Energy bounds for the spin-½ Heisenberg chain with random bonds

An infinite chain has spins Sₙ of length ½ (ħ = 1). A bond of type A adds Sₙ·Sₙ₊₁ to H, and one of type B adds −0.5 Sₙ·Sₙ₊₁. Each bond is independently A with probability 1/2. Bound the ground-state energy per site, e.

Bounds are rounded outwards (lower ones down, upper ones up). Gaps and percentages come from the printed numbers.

Share each term equally among the windows of three spins that hold it. H is the sum of the windows' operators, so e is at least the mean of their lowest levels.

bonds | frequency | operator | lowest level
AA | 1/4 | 0.5 S₁·S₂ + 0.5 S₂·S₃ | −0.5
AB | 1/4 | 0.5 S₁·S₂ − 0.25 S₂·S₃ | −(1 + 2√7)/16 ≈ −0.3932
BA | 1/4 | −0.25 S₁·S₂ + 0.5 S₂·S₃ | −(1 + 2√7)/16 ≈ −0.3932
BB | 1/4 | −0.25 S₁·S₂ − 0.25 S₂·S₃ | −0.125

So e ≥ −0.3529.

On four spins equal shares give −0.3493. Shares may depend on the word, if they still add up along the chain. These optimized and rounded ones do better:

bonds | frequency | operator | lowest level
AAA | 1/8 | 0.3 S₁·S₂ + 0.4 S₂·S₃ + 0.3 S₃·S₄ | −(5 + 2√7)/20 ≈ −0.5146
AAB | 1/8 | 0.3 S₁·S₂ + 0.6 S₂·S₃ − 0.2 S₃·S₄ | −0.5084
ABA | 1/8 | 0.1 S₁·S₂ − 0.1 S₂·S₃ + 0.1 S₃·S₄ | −(1 + 2√7)/40 ≈ −0.1573
ABB | 1/8 | 0.1 S₁·S₂ − 0.3 S₂·S₃ | (1 − √13)/20 ≈ −0.1303
BAA | 1/8 | −0.2 S₁·S₂ + 0.6 S₂·S₃ + 0.3 S₃·S₄ | −0.5084
BAB | 1/8 | −0.2 S₁·S₂ + 0.8 S₂·S₃ − 0.2 S₃·S₄ | −(1 + 2√7)/10 ≈ −0.6292
BBA | 1/8 | −0.3 S₂·S₃ + 0.1 S₃·S₄ | (1 − √13)/20 ≈ −0.1303
BBB | 1/8 | −0.5 S₂·S₃ | −0.125

So e ≥ −0.3380.

From above, cut the chain into blocks in symmetrized ground states, so that cut bonds average to zero. For example, open blocks have ground energies −0.750 for A, −0.125 for B, −1.616 for AAA, −1.094 for AAB, −1.521 for ABA, −0.908 for ABB, −0.866 for BAB and −0.375 for BBB. Cuts chosen from left to right, each after seeing the bonds of the longest allowed block and the next bond, give e ≤ −0.263 for blocks of up to 2 spins, −0.294 for 4, −0.304 for 6, −0.308 for 8 and −0.3106 for 10.

In the optimized lower bounds below, each window may pass to the next any operator on their common spins, which can beat the shares printed above. A gap is the distance to −0.3106, as a fraction of |e| ≈ 0.3106.

spins | words | equal shares | gap | optimized | gap | time
3 | 4 | −0.3529 | 14% | −0.3529 | 14% | 0.1 s
4 | 8 | −0.3493 | 12% | −0.335 | 7.9% | 0.3 s
5 | 16 | −0.338 | 8.8% | −0.325 | 4.6% | 1 s
6 | 32 | −0.336 | 8.2% | −0.321 | 3.3% | 5 s
7 | 64 | −0.332 | 6.9% | −0.3189 | 2.7% | 28 s

Hence −0.3189 ≤ e ≤ −0.3106. The lower bound comes from the optimized windows of seven spins in this table, by a separate certificate that is not printed. As an uncertified estimate, a matrix-product state on a typical sample of 1500 bonds has −0.316 per site, which suggests that roughly 65% of this gap is the upper bound's.